Ground-state bootstrap of three planar rotors with cosine coupling

The angles φⱼ have period 2π, and nⱼ = −i ∂/∂φⱼ has no cut-off. H = n₁² + n₂² + n₃² + V, with
  V = −4 cos φ₂ − cos φ₃ + cos(φ₁ + φ₂) − 4 cos(φ₁ + φ₃) + 2 cos(φ₂ + φ₃).
Bound the ground energy E₀ on both sides.

Bounds, including derived ones, are rounded outwards (lower ones down, upper ones up). Gaps and growth factors come from the printed numbers.

The ground state is invariant under (φ₁, φ₂, φ₃) → (−φ₁, −φ₂, −φ₃). For an angle θ, write i[H, θ] = 2κm with [θ, m] = i, and V′ = i[m, V]. The stationarity of m sin tθ is the recursion 2κt⟨m cos tθ m⟩ = ⟨V′ sin tθ⟩ − ½κt³⟨cos tθ⟩. For instance, at t = 1:
  θ = φ₁ + φ₂: κ = 2, m = 0.5n₁ + 0.5n₂, V′ = 2 sin φ₂ − sin(φ₁ + φ₂) + 2 sin(φ₁ + φ₃) − sin(φ₂ + φ₃)
    ⟨m cos θ m⟩ = −0.125 + 0.25⟨cos φ₁⟩ − 0.25⟨cos(φ₁ + φ₂)⟩ − 0.125⟨cos(φ₁ − φ₃)⟩ + 0.25⟨cos(φ₂ − φ₃)⟩ − 0.25⟨cos(φ₁ + 2φ₂)⟩ + 0.125⟨cos(2φ₁ + 2φ₂)⟩ − 0.25⟨cos(2φ₁ + φ₂ + φ₃)⟩ + 0.125⟨cos(φ₁ + 2φ₂ + φ₃)⟩
  θ = φ₁ + φ₃: κ = 2, m = 0.5n₁ + 0.5n₃, V′ = 0.5 sin φ₃ − 0.5 sin(φ₁ + φ₂) + 4 sin(φ₁ + φ₃) − sin(φ₂ + φ₃)
    ⟨m cos θ m⟩ = (8 + ⟨cos φ₁⟩ − 4⟨cos(φ₁ + φ₃)⟩ − 2⟨cos(φ₁ − φ₂)⟩ − ⟨cos(φ₂ − φ₃)⟩ − ⟨cos(φ₁ + 2φ₃)⟩ + ⟨cos(2φ₁ + φ₂ + φ₃)⟩ − 8⟨cos(2φ₁ + 2φ₃)⟩ + 2⟨cos(φ₁ + φ₂ + 2φ₃)⟩)/16

For a real periodic F, H is the local energy ε = (H exp F)/exp F plus a positive form in the operators ∂ⱼ − ∂ⱼF. Take
  F = 1.2 cos φ₂ − 0.1 cos φ₃ − 0.2 cos(φ₁ + φ₂) + 0.8 cos(φ₁ + φ₃) − 0.3 cos(φ₂ + φ₃)
  ∂₁F = 0.2 sin(φ₁ + φ₂) − 0.8 sin(φ₁ + φ₃)
  ∂₂F = −1.2 sin φ₂ + 0.2 sin(φ₁ + φ₂) + 0.3 sin(φ₂ + φ₃)
  ∂₃F = 0.1 sin φ₃ − 0.8 sin(φ₁ + φ₃) + 0.3 sin(φ₂ + φ₃)
  ε = −1.495 + 0.32 cos φ₁ − 2.83 cos φ₂ − 0.74 cos φ₃ + 0.6 cos(φ₁ + φ₂) − 2.4 cos(φ₁ + φ₃) − 0.06 cos(φ₁ − φ₃) + 0.24 cos(φ₁ − φ₂) + 0.72 cos 2φ₂ + 1.4 cos(φ₂ + φ₃) + 0.16 cos(φ₂ − φ₃) + 0.005 cos 2φ₃ − 0.24 cos(φ₁ + 2φ₂) − 0.08 cos(φ₁ + 2φ₃) − 0.36 cos(2φ₂ + φ₃) + 0.03 cos(φ₂ + 2φ₃) + 0.04 cos(2φ₁ + 2φ₂) − 0.16 cos(2φ₁ + φ₂ + φ₃) + 0.64 cos(2φ₁ + 2φ₃) + 0.06 cos(φ₁ + 2φ₂ + φ₃) − 0.24 cos(φ₁ + φ₂ + 2φ₃) + 0.09 cos(2φ₂ + 2φ₃)
A sum of squares proves ε ≥ −6.57, so E₀ ≥ −6.57.

At level L, an operator O combines products of up to L of V's exponentials, and of up to L − 1 with one nⱼ. Every state has ⟨O†O⟩ ≥ 0, and the ground state is stationary and has ⟨O†[H, O]⟩ ≥ 0 too. The least and greatest ⟨H⟩ that they allow bound E₀, by exactly checked semidefinite duals. The gap is from the lower bound to the best trial energy, relative to the zero-point energy, E₀ − min V ≈ 4.31.

L | operators | lower, from ⟨O†O⟩ alone | lower | upper | gap | seconds
1 | 14 | −6.12 | −6.03 | none | 0.079 | 0.1
2 | 82 | −5.718 | −5.6993 | −4.40 | 0.0019 | 16

Trial states give E₀ ≤ −5.34 (a product state) and E₀ ≤ −5.6910 (all |nⱼ| ≤ 9). With constraints left out at level 2:

restriction | lower | distance from the best trial energy grows by
no exponential multiplies an nⱼ | −5.765 | ×8.9
no product of two exponentials | −5.735 | ×5.3
no new operator uses φ₂ | −5.705 | ×1.7

The constraints bound other means too. The last two columns are uncertified.

mean of | certified at level 2, with ⟨H⟩ ≤ the trial energy | an optimum of ⟨O†O⟩ ≥ 0 at level 1 | product state
cos(φ₁ + φ₂) | [−0.623, −0.603] | −0.63 | −0.71
cos(φ₁ + φ₃) | [0.7498, 0.7585] | 0.76 | 0.68
cos(φ₂ + φ₃) | [−0.678, −0.659] | −0.68 | −0.71
cos φ₂ | [0.8477, 0.8529] | 0.85 | 0.86

O = 0.1 sin φ₂ − sin φ₃ + 0.3 sin(φ₁ + φ₂) − 0.3 sin(φ₁ + φ₃) has zero mean, ⟨O[H, O]⟩ ≤ 0.587 and ⟨O²⟩ ≥ 0.436, so E₁ − E₀ ≤ 1.347 (diagonalization gives 1.038). The harmonic approximation min V + ½Σω, with min V ≈ −10 and ω ≈ 1.35, 3.39, 4.55, gives −5.355, which is provably too high.